Quantum free energy of a tilted Mexican hat at T = 1

With ħ and Boltzmann's constant 1, H = (p_x² + p_y²)/2 + V on the whole plane, and V = −2x² + x − 2y² + (1/4)(x² + y²)². Bound F = −T ln Z, where Z = tr e^(−H/T).

Bounds are rounded outwards (lower ones down, upper ones up), and the gaps between them come from the printed numbers, unless stated otherwise.

Expanded, V = (1/4)x⁴ + (1/2)x²y² + (1/4)y⁴ − 2x² − 2y² + x.

Take a Gaussian state centred at (−16/9, 0) with covariances [2/9, 0; 0, 2/3] in position and [3/2, 0; 0, 7/6] in momentum. By Wick, ⟨x⁴⟩ ≈ 14.35086, ⟨x²y²⟩ ≈ 2.25514, ⟨y⁴⟩ ≈ 1.3333, ⟨x²⟩ ≈ 3.382716 and ⟨y²⟩ ≈ 0.666667, so ⟨H⟩ ≈ 1.33333 + 3.58772 + 1.12757 + 0.33333 − 6.76543 − 1.33333 − 1.77778 ≈ −3.49459. The covariances' product has eigenvalues (n + ½)² = 1/3, 7/9, and those Bose occupations give the entropy S = Σ[(n + 1)ln(n + 1) − n ln n] ≈ 1.09286. Any state has ⟨H⟩ − TS ≥ F (Gibbs–Bogoliubov), so F ≤ −4.5874.

Oscillator states |n,m⟩ of frequencies 5/2 and 5/4 about (−7/4, 0) have ⟨H⟩ ≈ 0.06n² + 0.16nm + 0.24m² + 2.4275n + 0.57m − 4.0715, whose lowest values are −4.072, −3.262, −1.972, −1.584, −0.614, −0.202. By Peierls's inequality their Boltzmann factors sum to at most Z, so all those with n, m ≤ 17 together give F ≤ −4.6154.

From below, V = (3/8)x² + (3/8)y² + x − 361/64 + P with P = (1/4)(x² + y² − 19/4)² ≥ 0. Dropping P lowers every level, and leaves a harmonic well with floor −1211/192 at (−4/3, 0) and ω² = 3/4, 3/4. The floor plus Σ T ln(2 sinh(ω/2T)), about −6.3073 − 0.1128 − 0.1128, gives F ≥ −6.5329.

Golden–Thompson, tr e^(A+B) ≤ tr e^A e^B, puts F above its classical value: Z ≤ (T/2π) ∫e^(−V/T). The first factor is 0.15915, and interval arithmetic puts the integral at most 1411.3, so F ≥ −5.4144.

Jensen's inequality for paths about their centroid (Feynman–Hibbs) smears V with variance 1/(12T) = 1/12 into (1/4)x⁴ + (1/2)x²y² + (1/4)y⁴ − (11/6)x² − (11/6)y² + x − 23/72. The same formula then bounds Z from below, with an integral of at least 966.14, so F ≤ −5.0354.

Another split, picked for its gap in a larger basis, is V = (3/2)x² + (3/2)y² + x − 49/4 + P with P = (1/4)(x² + y² − 7)². Now keep P, and let Π project on the harmonic well's states of few quanta. The levels of ΠHΠ bound F from above. Replacing P by the smaller PΠ(ΠPΠ)⁻¹ΠP (Bazley–Fox) bounds it from below, and changes only finitely many harmonic levels, so the rest sum exactly. Gaps are relative to the estimated mean energy above V's minimum, Δ ≈ 2.79.
quanta | states | F ≥ | F ≤ | gap/Δ | time
1 | 3 | −8.675 | −1.963 | 241% | <0.01 s
2 | 6 | −7.397 | −3.169 | 152% | <0.01 s
4 | 15 | −5.531 | −4.628 | 32% | <0.01 s
6 | 28 | −5.098 | −5.009 | 3.2% | <0.01 s
8 | 45 | −5.069 | −5.045 | 0.86% | 0.02 s
12 | 91 | −5.06296 | −5.06196 | 0.036% | 0.04 s
16 | 153 | −5.062746 | −5.062704 | 0.0015% | 0.09 s
22 | 276 | −5.0627377 | −5.0627371 | 2.2×10⁻⁵% | 0.3 s
With 45 states the first levels lie in [−4.250, −4.240], [−3.55, −3.52], [−2.91, −2.88], [−2.33, −2.29], [−1.82, −1.78], [−1.46, −1.38]. With the first split, 45 states would leave an unrounded gap of 4.3% of Δ. That split's harmonic bound beats the first row's lower bound.

These are the bounds on F over a range of temperatures, with each simple method's parameters chosen anew.
T | harmonic: F ≥ | classical: F ≥ | 276 states | Gaussian: F ≤ | Peierls: F ≤ | Hibbs: F ≤
2 | −9.482 | −7.669 | [−7.484, −7.483] | −6.311 | −6.422 | −7.478
1 | −6.533 | −5.415 | [−5.063, −5.062] | −4.587 | −4.615 | −5.035
1/2 | −5.588 | −5.014 | [−4.397, −4.396] | −4.207 | −4.211 | −4.257
1/4 | −5.369 | −5.184 | [−4.264, −4.263] | −4.149 | −4.150 | −3.749